Order of two Bloch levels at Γ in a rhombohedral lattice with space group R3̄c

A particle in the infinite continuum has H = −∇² + V, with

V = −2 C₁ + C₂
C₁ = cos(x − 2z) + cos(y + 2z) + cos(x − y + 2z)
C₂ = cos(3x − 2y − z) − cos(3x − y + z) − cos(2x − 3y − z) + cos(2x + y + z) + cos(x − 3y + z) − cos(x + 2y − z)

The coordinates are the phases bᵢ·r of the conventional cell's reciprocal basis, so ∇² = ∂x² + ∂x∂y + ∂y² + 0.75∂z², with energies in units of ħ²b₁²/2m. Reciprocal vectors G = (h, j, l) have integer entries with j + l − h divisible by 3, and |G|² = h² + hj + j² + 0.75l².

At Bloch vector k = (0, 0, 0), sector A is even under (x, y, z) → (−x + y, y, z + π), and odd under (−x, −y, −z). Sector B is even under (−x, −x + y, −z + π), and odd under (−x + y, y, z + π). Bound their lowest levels, E_A and E_B, and Δ = E_B − E_A.

Bounds are rounded outwards (lower ones down, upper ones up), and each term in a sum's upper bound is rounded up. Percentages, and bounds on Δ for this V, come from the printed numbers.

Term by term V ≥ −(2×3 + 1×6) = −12, and subdividing the cell proves V ≥ v = −6.01.

Sector A has symmetrized waves of kinetic energy 1.75, 3, 4, …, of which 14 are needed.

function | kinetic energy t | mean square
f₁ = sin(x + z) + sin(x − y − z) | 1.75 | 1
f₂ = sin(x − 2y) − sin(x + y) | 3 | 1
f₃ = sin(2x − z) + sin(2x − 2y + z) | 4.75 | 1
f₄ = sin(2x + 2z) − sin(2x − 2y − 2z) | 7 | 1
f₅ = sin(2y − 2z) | 7 | 1/2
f₆ = sin 3x − sin(3x − 3y) | 9 | 1
f₇ = sin 3y | 9 | 1/2
f₈ = sin(2x − y) cos 3z | 9.75 | 1/4
f₉ = sin(x − 2y − 3z) + sin(x + y + 3z) | 9.75 | 1
f₁₀ = sin(2x − 3y + 2z) − sin(2x + y − 2z) | 10 | 1
f₁₁ = sin(x − 3y − 2z) − sin(x + 2y + 2z) | 10 | 1
f₁₂ = sin(2x − 4y) − sin(2x + 2y) | 12 | 1
f₁₃ = sin(4x − 3y − 2z) − sin(4x − y + 2z) | 16 | 1
f₁₄ = sin(3x − 4y − 2z) − sin(3x + y + 2z) | 16 | 1

C₁f₁ = (1/2) f₁ + (1/2) f₃ + f₈ + (1/2) f₉
C₂f₁ = (1/2) f₂ + (1/2) f₄ + f₅ + (1/2) f₆ + f₇ + (1/2) f₁₀ + (1/2) f₁₁ + (1/2) f₁₂ + (1/2) f₁₃ − (1/2) f₁₄
Vf₁ = −f₁ + 0.5 f₂ − f₃ + 0.5 f₄ + f₅ + 0.5 f₆ + f₇ − 2 f₈ − f₉ + 0.5 f₁₀ + 0.5 f₁₁ + 0.5 f₁₂ + 0.5 f₁₃ − 0.5 f₁₄

So f₁ has energy θ = 1.75 − 1 = 0.75, and squared couplings (after normalization) w₂ = 0.5² = 0.25, w₃ = 1² = 1, w₄ = 0.5² = 0.25, w₅ = 1²/2 = 0.5, w₆ = 0.5² = 0.25, w₇ = 1²/2 = 0.5, w₈ = 2²/4 = 1, w₉ = 1² = 1, w₁₀ = 0.5² = 0.25, w₁₁ = 0.5² = 0.25, w₁₂ = 0.5² = 0.25, w₁₃ = 0.5² = 0.25 and w₁₄ = 0.5² = 0.25. Orthogonal to f₁, H ≥ t + v ≥ 3 − 6.01 = −3.01. By the Schur complement, any E below −3.01 with Σ w/(t + v − E) ≤ θ − E is a lower bound. At E = −3.11 the sum is 0.25/0.1 + 1/1.85 + 0.75/4.1 + 0.75/6.1 + 2/6.85 + 0.5/7.1 + 0.25/9.1 + 0.5/13.1 ≤ 2.500 + 0.541 + 0.183 + 0.123 + 0.292 + 0.071 + 0.028 + 0.039 = 3.777, and θ − E = 3.86, so E_A ≥ −3.11. Temple's inequality gives nothing from f₁, since −3.01, the bound on the sector's second level, doesn't exceed θ. V averages 0 in f₃, so f₁ + u f₃ has energy (0.75 − 2 u + 4.75 u²)/(1 + u²), and u = 0.24 gives E_A ≤ 0.52.

Sector B starts at t = 1.75, 3, 4.75, …, of which eight are needed.

function | t | mean square
g₁ = sin(x + z) − sin(y − z) − sin(x − y − z) | 1.75 | 3/2
g₂ = sin(2x − y) − sin(x − 2y) − sin(x + y) | 3 | 3/2
g₃ = sin(2x − z) − sin(2y + z) − sin(2x − 2y + z) | 4.75 | 3/2
g₄ = sin 3z | 6.75 | 1/2
g₅ = [cos(2x − y) + cos(x − 2y) + cos(x + y)] sin 3z | 9.75 | 3/4
g₆ = sin(3x − 2y + 2z) + sin(3x − y − 2z) − sin(2x − 3y + 2z) − sin(2x + y − 2z) − sin(x − 3y − 2z) − sin(x + 2y + 2z) | 10 | 3
g₇ = sin(4x − 2y) − sin(2x − 4y) − sin(2x + 2y) | 12 | 3/2
g₈ = sin(4x − 3y − 2z) + sin(4x − y + 2z) − sin(3x − 4y − 2z) − sin(3x + y + 2z) − sin(x − 4y + 2z) − sin(x + 3y − 2z) | 16 | 3

C₁g₁ = −g₁ + (1/2) g₃ + (3/2) g₄ + g₅
C₂g₁ = g₂ − (1/2) g₆ + g₇ − (1/2) g₈
Vg₁ = 2 g₁ + g₂ − g₃ − 3 g₄ − 2 g₅ − 0.5 g₆ + g₇ − 0.5 g₈

Here θ = 1.75 + 2 = 3.75, and w₂ = 1² = 1, w₃ = 1² = 1, w₄ = 3²/3 = 3, w₅ = 2²/2 = 2, w₆ = 0.5²×2 = 0.5, w₇ = 1² = 1 and w₈ = 0.5²×2 = 0.5. E must stay below 3 − 6.01 = −3.01. At E = −3.21 the sum is 1/0.2 + 1/1.95 + 3/3.95 + 2/6.95 + 0.5/7.2 + 1/9.2 + 0.5/13.2 ≤ 5.000 + 0.513 + 0.760 + 0.288 + 0.070 + 0.109 + 0.038 = 6.778, and θ − E = 6.96, so E_B ≥ −3.21. Temple fails, as −3.01 ≤ θ. V averages 0 in g₂, so g₁ + u g₂ has energy (3.75 + 2 u + 3 u²)/(1 + u²), and u = −1.4 gives E_B ≤ 2.31.

So far −3.73 ≤ Δ ≤ 5.42, which leaves the order open. Now let P project on a sector's n functions of least kinetic energy, listed above or not. Ritz's upper bound ignores the rest. Schur's lower bound keeps the couplings to them, but lowers V to −6.01 among them. Aronszajn's lowers W = V + 6.01 ≥ 0 to WP(PWP)⁻¹PW, and also bounds the second level, which Temple's inequality needs.

sector | n | Ritz (upper) | Schur | Aronszajn | Temple | (upper − best lower)/splitting | time
A | 1 | 0.75 | −3.11 | −3.03 | no bound | 293% | 25 ms
A | 4 | 0.59 | −2.07 | −1.56 | no bound | 167% | 22 ms
A | 10 | 0.37 | −0.58 | −0.42 | −10.90 | 61% | 24 ms
A | 24 | −0.006 | −0.069 | −0.066 | −0.740 | 4.6% | 45 ms
A | 54 | −0.0450 | −0.0485 | −0.0484 | −0.1199 | 0.26% | 68 ms
A | 122 | −0.047701 | −0.047761 | −0.047760 | −0.049961 | 0.0046% | 0.2 s
A | 276 | −0.04775256 | −0.04775271 | −0.04775271 | −0.04776164 | 1.2×10⁻⁵% | 0.3 s
B | 1 | 3.75 | −3.21 | −3.04 | no bound | 526% | 11 ms
B | 3 | 1.68 | −0.32 | 0.03 | no bound | 128% | 22 ms
B | 7 | 1.40 | 1.10 | 1.13 | 0.15 | 21% | 10 ms
B | 17 | 1.258 | 1.236 | 1.237 | 1.105 | 1.6% | 28 ms
B | 38 | 1.24374 | 1.24344 | 1.24345 | 1.23893 | 0.022% | 31 ms
B | 84 | 1.24348898 | 1.24348839 | 1.24348840 | 1.24347126 | 4.5×10⁻⁵% | 44 ms

Hence 1.29124096 ≤ Δ ≤ 1.29124169, and A is lower. Among all the levels at this k (uncertified), E_A is shared by bands 3 and 4 and E_B is band 10.

First-order perturbation theory gives Δ = 3. Second order gives 0.75 − 0.25/1.25 − 1/3 − 0.75/5.25 − 0.75/7.25 − 2/8 − 0.5/8.25 − 0.25/10.25 − 0.5/14.25 ≈ −0.400 for A, which is provably too low, by about 27% of |Δ|. For B it gives 3.75 − 1/1.25 − 1/3 − 3/5 − 2/8 − 0.5/8.25 − 1/10.25 − 0.5/14.25 ≈ 1.573, which is provably too high, by about 26% of |Δ|.

With λV in place of V, the two unrounded second-order sums predict Δ ≈ 3 λ − 1.027 λ².

λ | predicted | certified Δ
−1 | −4.03 | [−1.39, −1.38]
0.25 | 0.686 | [0.643, 0.644]
0.5 | 1.24 | [0.991, 0.992]
1 | 1.97 | [1.29, 1.30]
2 | 1.89 | [1.74, 1.75]
4 | −4.43 | [3.03, 3.04]